Which solvable potential comes closest to a Coulomb potential with delayed screening?

In the continuum in three dimensions, H = −½∇² + V(r) in atomic units, with V(r) = −(1/r + 1)e^(−r). With n radial nodes, bound the level (n = 0, ℓ = 0) by pointwise comparison with solvable potentials. Errors, in brackets, are relative to the binding energy.

Bounds are rounded outwards (lower ones down, upper ones up). Errors and the gap come from the printed numbers.

Let U be V plus the centrifugal term. If U − W ≥ c everywhere, min–max puts each level above c plus W's level, and U − W ≤ c puts it below. Each c is proved in interval arithmetic, for rounded parameters. Only some of the forms tried are listed. On each side the last is the best, leaving aside any that barely improves on a simpler one. Errors are measured from the middle of the node count's interval.

For n = 0, ℓ = 0, U = −(1/r + 1)e^(−r), and a validated node count gives −0.2420 < E < −0.2419.
- The Eckart form, W = ½[s(s − 1)α²/sinh²(αr) − bα coth(αr)], has the level ½[−b²/(2n + 2s)² − α²(n + s)²] if b > 2α(n + s)². With α = 0.4, s = 1 and b = 2.26: W = −0.452 coth(0.4r) and U − W ≥ 0.4493, tightest at r ≈ 0.77 and ∞. Adding ½[−(2.26/2)² − 0.4²] ≈ −0.7185 gives E ≥ −0.270 (12%).
- The Coulomb form, W = ½[s(s − 1)/r² − b/r], has the level ½[−b²/(2n + 2s)²]. With s = 1 and b = 2: W = −1/r and U − W ≤ 0.2985, tightest at r ≈ 1.8. Adding ½[−(2/2)²] ≈ −0.5000 gives E ≤ −0.201 (17%).
- Kratzer, with s = 1.02 and b = 2.21: W = 0.0102/r² − 1.105/r and U − W ≤ 0.3629, tightest at r ≈ 0.24 and 1.3. Adding ½[−(2.21/2.04)²] ≈ −0.5868 gives E ≤ −0.223 (7.8%).
- Eckart, with α = 0.29, s = 1.03 and b = 2.28: W = 0.001299345/sinh²(0.29r) − 0.3306 coth(0.29r) and U − W ≤ 0.4293, tightest at r ≈ 0.28 and 1.6. Adding ½[−(2.28/2.06)² − 0.2987²] ≈ −0.6571 gives E ≤ −0.227 (6.2%).
The gap is 18%. This is how far the two best curves lie from U:
r | 0.27 | 0.64 | 1.3 | 2.3 | 3.8
probability inside r | 2% | 15% | 51% | 84% | 98%
Eckart, below | 0.1614 | 0.0035 | 0.0147 | 0.0295 | 0.0199
Eckart, above | 0.0007 | 0.0161 | 0.0021 | 0.0086 | 0.0457